Driven two-photon Jaynes–Cummings model: lowest level of a sector

A doublet (σz = ±1, σ₊ = σ₋† = |↑⟩⟨↓|) couples to an untruncated oscillator a. In units of a's quantum,
H = a†a + 1.5σz + 0.3(a²σ₊ + a†²σ₋) + 1.5(σ₊ + σ₋).
Enclose the lowest energy E among the states that H connects to |0,↓⟩ (no quanta).

Bounds are rounded outwards (lower ones down, upper ones up). Gaps, misses and percentage errors come from the printed numbers.

a²σ₊ annihilates |0,↓⟩, and σ₊ and a†²σ₋ alternately generate |0,↓⟩, |0,↑⟩, |2,↓⟩, |2,↑⟩, |4,↓⟩, …. In this chain d(n) = ⟨n|H|n⟩ and β(n) = ⟨n−1|H|n⟩², counting sites from 0.
|2j,↓⟩: d(2j) = 2j − 1.5, β(2j) = 0.09(2j)(2j−1).
|2j,↑⟩: d(2j+1) = 2j + 1.5, β(2j+1) = 2.25.
Thus d = −1.5, 1.5, 0.5, 3.5, 2.5, 5.5, 4.5, 7.5, … and β = 0, 2.25, 0.18, 2.25, 1.08, 2.25, 2.7, 2.25, ….

For any weight q > 0, a link can lower the energy by at most qψ(n)² + (β/q)ψ(n−1)², by a completed square. So H ≥ diag R, with R(n) = d(n) − q(n) − β(n+1)/q(n+1) and q(0) = 0. The weights q(2j) = 2j and q(2j+1) = 3 give
R(2j) = 2j − 1.5 − 2j − 0.75 = −2.25,
R(2j+1) = 2j + 1.5 − 3 − 0.09(2j+1) = 1.82j − 1.59.
So R = −2.25, −1.59, −2.25, 0.23, −2.25, … and E ≥ R(0) = −2.25.

Now keep sites 0 to 3 exact. For the tail, q(2j) = 0.9(2j) and q(2j+1) = 5 give
R(2j) = 2j − 1.5 − 0.9(2j) − 0.45 = 0.2j − 1.95,
R(2j+1) = 2j + 1.5 − 5 − 0.1(2j+1) = 1.8j − 3.6.
Beyond site 3, R(n) ≥ R(4) = −1.55 ≥ x = −2.135, so there the pivots of H − x, eliminated inwards by p(n) = d(n) − x − β(n+1)/p(n+1), are at least q(n). From q(4) = 3.6, rounding down:
p(3): 5.635 − 1.08/3.6 → 5.335
p(2): 2.635 − 2.25/5.335 → 2.213
p(1): 3.635 − 0.18/2.213 → 3.553
p(0): 0.635 − 2.25/3.553 → 0.001
All are positive, so E ≥ −2.135. The state ψ = (50, −21, 4, −1) has Σψ² = 2958 and Σdψ² = −3750 + 661.5 + 8 + 3.5 = −3077, and the links subtract 2(1050√2.25 + 84√0.18 + 4√2.25) ≥ 3233.2, so ⟨H⟩ ≤ (−3077 − 3233.2)/2958 ≤ −2.133.

The coupling lowers the level by S = d(0) − E ≈ 0.633. Each row is a separate certificate, whose pivots keep more digits than the worked ones.
last site kept | lower (pivots) | upper (chain cut there) | gap/S | time
1 | −2.137 | −2.121 | 0.025 | 2 ms
2 | −2.1336 | −2.1314 | 0.0035 | 3 ms
3 | −2.13344 | −2.13331 | 2.1e-4 | 4 ms
4 | −2.133420 | −2.133408 | 1.9e-5 | 4 ms
5 | −2.13341590 | −2.13341538 | 8.2e-7 | 3 ms
6 | −2.133415824 | −2.133415791 | 5.2e-8 | 3 ms

The bound −2.25 misses by 18% of S, of which 86% is ⟨R⟩ − R(0) and 14% the dropped squares. Uncertified, ⟨a†a⟩ ≈ 0.0120 and ⟨σz⟩ ≈ −0.698.

Second-order perturbation theory about site 0 gives −1.5 − 2.25/3 ≈ −2.250, which is too low by 18% of S. Fourth order adds (2.25/3²)(2.25/3 − 0.18/2) ≈ 0.165, and the sum, −2.085, is too high by 7.6% of S.

With the couplings scaled by λ, new round weights, and the miss and S taken from each row's upper bound:
λ | bound from the least R | E | its miss/S
0.25 | −1.5563 | [−1.5463, −1.5462] | 22%
0.5 | −1.68750 | [−1.67821, −1.67820] | 5.2%
1.5 | −3.203 | [−2.744, −2.743] | 37%
2 | −3.750 | [−3.439, −3.438] | 16%
3 | −5.310 | [−4.995, −4.994] | 9.0%